Sobolev-type inequalities for a quadratic-plus-quartic potential in two dimensions

(a) A particle in two dimensions has H = −∇² + V with V = 9r⁴ + r² (ħ²/2m = 1). E₀ is its lowest energy with angular momentum ℓ = 2. Bound E₀ from below by integrals over the classically allowed region.
(b) As in (a), with V = 9r⁴ + 4r².

Bounds are rounded outwards (lower ones down, upper ones up), and integrals are rounded up. Gaps and percentages come from the rounded numbers as printed.

(a) Writing ψ = r²e^(2iθ)f(r) makes f a radial function in 6 dimensions, with ∇²f = f″ + 5f′/r and weight r⁵.

On the line, a well −v binds with energy at most κ², where κ^(2p − 1) = Cₚ∫vᵖ, C₁ = 1/2, C₂ = 3/16 and C₃ = 5/36 (Keller's sharp form of Sobolev's inequality). In the variable ln r, H ≥ μ says that the well r²(μ − V) binds with κ ≤ 2. V increases, so for μ = V(R) it is enough that Cₚ∫r^(2p − 1)(μ − V)ᵖ dr over (0, R) is at most 2^(2p − 1).

With r = Rs, μ − V = a(1 − s⁴) + b(1 − s²), where a = 9R⁴ and b = R². Let Iₚ = ∫r^(2p − 1)(μ − V)ᵖ over (0, R).

I₁ = R²(a/3 + b/4) = 3R⁶ + R⁴/4. At R = 1.03, with each term rounded up, that is at most 3.583 + 0.282 = 3.865, within the allowed 4, so E₀ ≥ 9·1.03⁴ + 1.03² > 11.190.

I₂ = R⁴(a²/12 + 7ab/60 + b²/24) = 27R¹²/4 + 21R¹⁰/20 + R⁸/24. At R = 1.15, with each term rounded up, that is at most 36.12 + 4.25 + 0.13 = 40.5, within the allowed 128/3, so E₀ ≥ 9·1.15⁴ + 1.15² > 17.063.

I₃ = R⁶(8a³/315 + 29a²b/560 + ab²/28 + b³/120) = 648R¹⁸/35 + 2349R¹⁶/560 + 9R¹⁴/28 + R¹²/120. At R = 1.135, with each term rounded up, that is at most 180.9 + 31.9 + 1.9 + 0.1 = 214.8, within the allowed 1152/5, so E₀ ≥ 9·1.135⁴ + 1.135² > 16.223.

Upper bound. The mean energy of any trial state is at least E₀. The state f = e^(−ar²/2) has ⟨rⁿ⁺²⟩/⟨rⁿ⟩ = (n + 6)/(2a), and kinetic energy 3a. So ⟨H⟩ = 3a + 108/a² + 3/a, which has a minimum near a = 4.24, and a = 4 gives E₀ ≤ 12 + 27/4 + 3/4 = 39/2 = 19.5.

A more flexible state does better. Take f = (1 + 4r²/3)φ with φ = e^(−8r²/3), so that f′/φ = −64r³/9 − 8r/3. Averaging over the normalized φ², ⟨rⁿ⁺²⟩/⟨rⁿ⟩ = 3(n + 6)/32, so ⟨r²⟩ = 9/16, ⟨r⁴⟩ = 27/64, ⟨r⁶⟩ = 405/1024 and ⟨r⁸⟩ = 3645/8192. Then
  norm = ⟨16r⁴/9 + 8r²/3 + 1⟩ = 3/4 + 3/2 + 1 = 13/4
  kinetic = ⟨4096r⁶/81 + 1024r⁴/27 + 64r²/9⟩ = 20 + 16 + 4 = 40
  potential = ⟨16r⁸ + 232r⁶/9 + 35r⁴/3 + r²⟩ = 3645/512 + 1305/128 + 315/64 + 9/16 = 11673/512
and E₀ ≤ (40 + 11673/512)/(13/4) = 32153/1664 < 19.323.

So 17.063 ≤ E₀ ≤ 19.323, a gap of 12% of the height above the bottom of the well. Numerically (uncertified) E₀ ≈ 19.2977. On the same scale the lower bounds 11.190, 17.063 and 16.223 miss it by 42%, 12% and 16%, and the upper bounds 19.500 and 19.323 by 1.0% and 0.13%.

(b) With r = Rs, μ − V = a(1 − s⁴) + b(1 − s²), where a = 9R⁴ and b = 4R².

I₁ = R²(a/3 + b/4) = 3R⁶ + R⁴. At R = 0.99, with each term rounded up, that is at most 2.825 + 0.961 = 3.786, within the allowed 4, so E₀ ≥ 9·0.99⁴ + 4·0.99² > 12.565.

I₂ = R⁴(a²/12 + 7ab/60 + b²/24) = 27R¹²/4 + 21R¹⁰/5 + 2R⁸/3. At R = 1.12, with each term rounded up, that is at most 26.3 + 13.05 + 1.66 = 41.01, within the allowed 128/3, so E₀ ≥ 9·1.12⁴ + 4·1.12² > 19.179.

I₃ = R⁶(8a³/315 + 29a²b/560 + ab²/28 + b³/120) = 648R¹⁸/35 + 2349R¹⁶/140 + 36R¹⁴/7 + 8R¹²/15. At R = 1.105, with each term rounded up, that is at most 111.7 + 82.9 + 20.9 + 1.8 = 217.3, within the allowed 1152/5, so E₀ ≥ 9·1.105⁴ + 4·1.105² > 18.302.

Upper bound. The state f = e^(−ar²/2) has ⟨rⁿ⁺²⟩/⟨rⁿ⟩ = (n + 6)/(2a), and kinetic energy 3a. So ⟨H⟩ = 3a + 108/a² + 12/a, which has a minimum near a = 4.48, and a = 9/2 gives E₀ ≤ 27/2 + 16/3 + 8/3 = 43/2 = 21.5.

A more flexible state does better. Take f = (1 + 2r²)φ with φ = e^(−3r²), so that f′/φ = −12r³ − 2r. Averaging over the normalized φ², ⟨rⁿ⁺²⟩/⟨rⁿ⟩ = (n + 6)/12, so ⟨r²⟩ = 1/2, ⟨r⁴⟩ = 1/3, ⟨r⁶⟩ = 5/18 and ⟨r⁸⟩ = 5/18. Then
  norm = ⟨4r⁴ + 4r² + 1⟩ = 4/3 + 2 + 1 = 13/3
  kinetic = ⟨144r⁶ + 48r⁴ + 4r²⟩ = 40 + 16 + 2 = 58
  potential = ⟨36r⁸ + 52r⁶ + 25r⁴ + 4r²⟩ = 10 + 130/9 + 25/3 + 2 = 313/9
and E₀ ≤ (58 + 313/9)/(13/3) = 835/39 < 21.411.

So 19.179 ≤ E₀ ≤ 21.411, a gap of 10% of the height above the bottom of the well. Numerically (uncertified) E₀ ≈ 21.3924. On the same scale the lower bounds 12.565, 19.179 and 18.302 miss it by 41%, 10% and 14%, and the upper bounds 21.500 and 21.411 by 0.50% and 0.087%.